Solvable potentials from below for a quadratic-plus-quartic potential in two dimensions

(a) A particle in two dimensions has H = −∇² + V with V = 9r⁴ − r²/4 (ħ²/2m = 1). E₀ < E₁ < … are its levels among radial states. Bound the first levels from below, each by its own solvable potential, and enclose the spacing E₁ − E₀.
(b) As in (a), with V = 9r⁴ − 4r².
(c) As in (a), with V = 9r⁴ − 9r².

Bounds are rounded outwards (lower ones down, upper ones up). Percentages and bounds on E₁ − E₀ come from the rounded numbers as printed.

(a) Here ∇²ψ = ψ″ + ψ′/r, with weight r.

By the min–max principle, V ≥ V₀ + C everywhere puts each level at least C above the matching level of V₀. The best V₀ can differ for each n.

Level n = 0. The harmonic potential V₀ = 25r²/4 has levels eₙ = (5/2)(4n + 2). Since
  V − V₀ + 6/5 = 9r⁴ − 13r²/2 + 6/5 = 9(r² − 13/36)² + 19/720 ≥ 0
min–max gives E₀ ≥ 5 − 6/5 = 19/5.

Level n = 1. The harmonic potential V₀ = 16r² has levels eₙ = 4(4n + 2). Since
  V − V₀ + 59/8 = 9r⁴ − 65r²/4 + 59/8 = 9(r² − 65/72)² + 23/576 ≥ 0
min–max gives E₁ ≥ 24 − 59/8 = 133/8.

Level n = 2. With the same comparison to V₀ = 16r², min–max gives E₂ ≥ 40 − 59/8 = 261/8.

Upper bounds. The eigenvalues of H on any two-dimensional subspace, its Ritz values, lie above E₀ and E₁ in turn. Take φ = e^(−2r²) and the orthogonal χ = (r² − 1/4)φ. Matrix elements are taken as (g, Hh) = ∫(g′h′ + Vgh). Averaging over the normalized φ², ⟨rⁿ⁺²⟩/⟨rⁿ⟩ = (n + 2)/8, so ⟨r²⟩ = 1/4, ⟨r⁴⟩ = 1/8, ⟨r⁶⟩ = 3/32 and ⟨r⁸⟩ = 3/32. Then
  (φ, Hφ) = ⟨9r⁴ + 63r²/4⟩ = 9/8 + 63/16 = 81/16
  (φ, Hχ) = ⟨9r⁶ + 27r⁴/2 − 191r²/16⟩ = 27/32 + 27/16 − 191/64 = −29/64
  (χ, Hχ) = ⟨9r⁸ + 45r⁶/4 − 373r⁴/16 + 575r²/64⟩ = 27/32 + 135/128 − 373/128 + 575/256 = 315/256
  ‖χ‖² = ⟨r⁴ − r²/2 + 1/16⟩ = 1/8 − 1/8 + 1/16 = 1/16
The Ritz values solve (E − 81/16)(E − 315/16) = 841/256, so E₀ ≤ 99/8 − √((117/16)² + 841/256) = 99/8 − √14530/16 < 4.9 and E₁ ≤ 99/8 + √((117/16)² + 841/256) = 99/8 + √14530/16 < 20.0.

So 3.8 ≤ E₀ ≤ 4.9 and 16.6 ≤ E₁ ≤ 20.0, which gives 11.7 ≤ E₁ − E₀ ≤ 16.2. Numerically (not certified) the levels are 4.80, 19.65 and 38.73, so the lower bounds 3.8, 16.6 and 32.6 miss by 6.7%, 21% and 41% of the first spacing.

(b) Level n = 0. The harmonic potential V₀ = 4r² has levels eₙ = 2(4n + 2). Since
  V − V₀ + 16/9 = 9r⁴ − 8r² + 16/9 = 9(r² − 4/9)² ≥ 0
min–max gives E₀ ≥ 4 − 16/9 = 20/9.

Level n = 1. The harmonic potential V₀ = 9r² has levels eₙ = 3(4n + 2). Since
  V − V₀ + 19/4 = 9r⁴ − 13r² + 19/4 = 9(r² − 13/18)² + 1/18 ≥ 0
min–max gives E₁ ≥ 18 − 19/4 = 53/4.

Level n = 2. The harmonic potential V₀ = 16r² has levels eₙ = 4(4n + 2). Since
  V − V₀ + 100/9 = 9r⁴ − 20r² + 100/9 = 9(r² − 10/9)² ≥ 0
min–max gives E₂ ≥ 40 − 100/9 = 260/9.

Upper bounds. Take φ = e^(−2r²) and the orthogonal χ = (r² − 1/4)φ. Averaging over the normalized φ², ⟨rⁿ⁺²⟩/⟨rⁿ⟩ = (n + 2)/8, so ⟨r²⟩ = 1/4, ⟨r⁴⟩ = 1/8, ⟨r⁶⟩ = 3/32 and ⟨r⁸⟩ = 3/32. Then
  (φ, Hφ) = ⟨9r⁴ + 12r²⟩ = 9/8 + 3 = 33/8
  (φ, Hχ) = ⟨9r⁶ + 39r⁴/4 − 11r²⟩ = 27/32 + 39/32 − 11/4 = −11/16
  (χ, Hχ) = ⟨9r⁸ + 15r⁶/2 − 343r⁴/16 + 35r²/4⟩ = 27/32 + 45/64 − 343/128 + 35/16 = 135/128
  ‖χ‖² = ⟨r⁴ − r²/2 + 1/16⟩ = 1/8 − 1/8 + 1/16 = 1/16
The Ritz values solve (E − 33/8)(E − 135/8) = 121/16, so E₀ ≤ 21/2 − √((51/8)² + 121/16) = 21/2 − √3085/8 < 3.6 and E₁ ≤ 21/2 + √((51/8)² + 121/16) = 21/2 + √3085/8 < 17.5.

So 2.2 ≤ E₀ ≤ 3.6 and 13.2 ≤ E₁ ≤ 17.5, which gives 9.6 ≤ E₁ − E₀ ≤ 15.3. Numerically (not certified) the levels are 3.53, 17.06 and 35.10, so the lower bounds 2.2, 13.2 and 28.8 miss by 9.8%, 29% and 47% of the first spacing.

(c) Level n = 0. The harmonic potential V₀ = 4r² has levels eₙ = 2(4n + 2). Since
  V − V₀ + 169/36 = 9r⁴ − 13r² + 169/36 = 9(r² − 13/18)² ≥ 0
min–max gives E₀ ≥ 4 − 169/36 = −25/36.

Level n = 1. The harmonic potential V₀ = 9r² has levels eₙ = 3(4n + 2). Since
  V − V₀ + 9 = 9r⁴ − 18r² + 9 = 9(r² − 1)² ≥ 0
min–max gives E₁ ≥ 18 − 9 = 9.

Level n = 2. The harmonic potential V₀ = 16r² has levels eₙ = 4(4n + 2). Since
  V − V₀ + 139/8 = 9r⁴ − 25r² + 139/8 = 9(r² − 25/18)² + 1/72 ≥ 0
min–max gives E₂ ≥ 40 − 139/8 = 181/8.

Upper bounds. Take φ = e^(−7r²/4) and the orthogonal χ = (r² − 2/7)φ. Averaging over the normalized φ², ⟨rⁿ⁺²⟩/⟨rⁿ⟩ = (n + 2)/7, so ⟨r²⟩ = 2/7, ⟨r⁴⟩ = 8/49, ⟨r⁶⟩ = 48/343 and ⟨r⁸⟩ = 384/2401. Then
  (φ, Hφ) = ⟨9r⁴ + 13r²/4⟩ = 72/49 + 13/14 = 235/98
  (φ, Hχ) = ⟨9r⁶ + 19r⁴/28 − 111r²/14⟩ = 432/343 + 38/343 − 111/49 = −307/343
  (χ, Hχ) = ⟨9r⁸ − 53r⁶/28 − 741r⁴/49 + 405r²/49⟩ = 3456/2401 − 636/2401 − 5928/2401 + 810/343 = 366/343
  ‖χ‖² = ⟨r⁴ − 4r²/7 + 4/49⟩ = 8/49 − 8/49 + 4/49 = 4/49
The Ritz values solve (E − 235/98)(E − 183/14) = 94249/9604, so E₀ ≤ 379/49 − √((523/98)² + 94249/9604) < 1.6 and E₁ ≤ 379/49 + √((523/98)² + 94249/9604) < 14.0.

So −0.7 ≤ E₀ ≤ 1.6 and 9.0 ≤ E₁ ≤ 14.0, which gives 7.4 ≤ E₁ − E₀ ≤ 14.7. Numerically (not certified) the levels are 1.47, 13.37 and 30.01, so the lower bounds −0.7, 9.0 and 22.6 miss by 18%, 37% and 62% of the first spacing.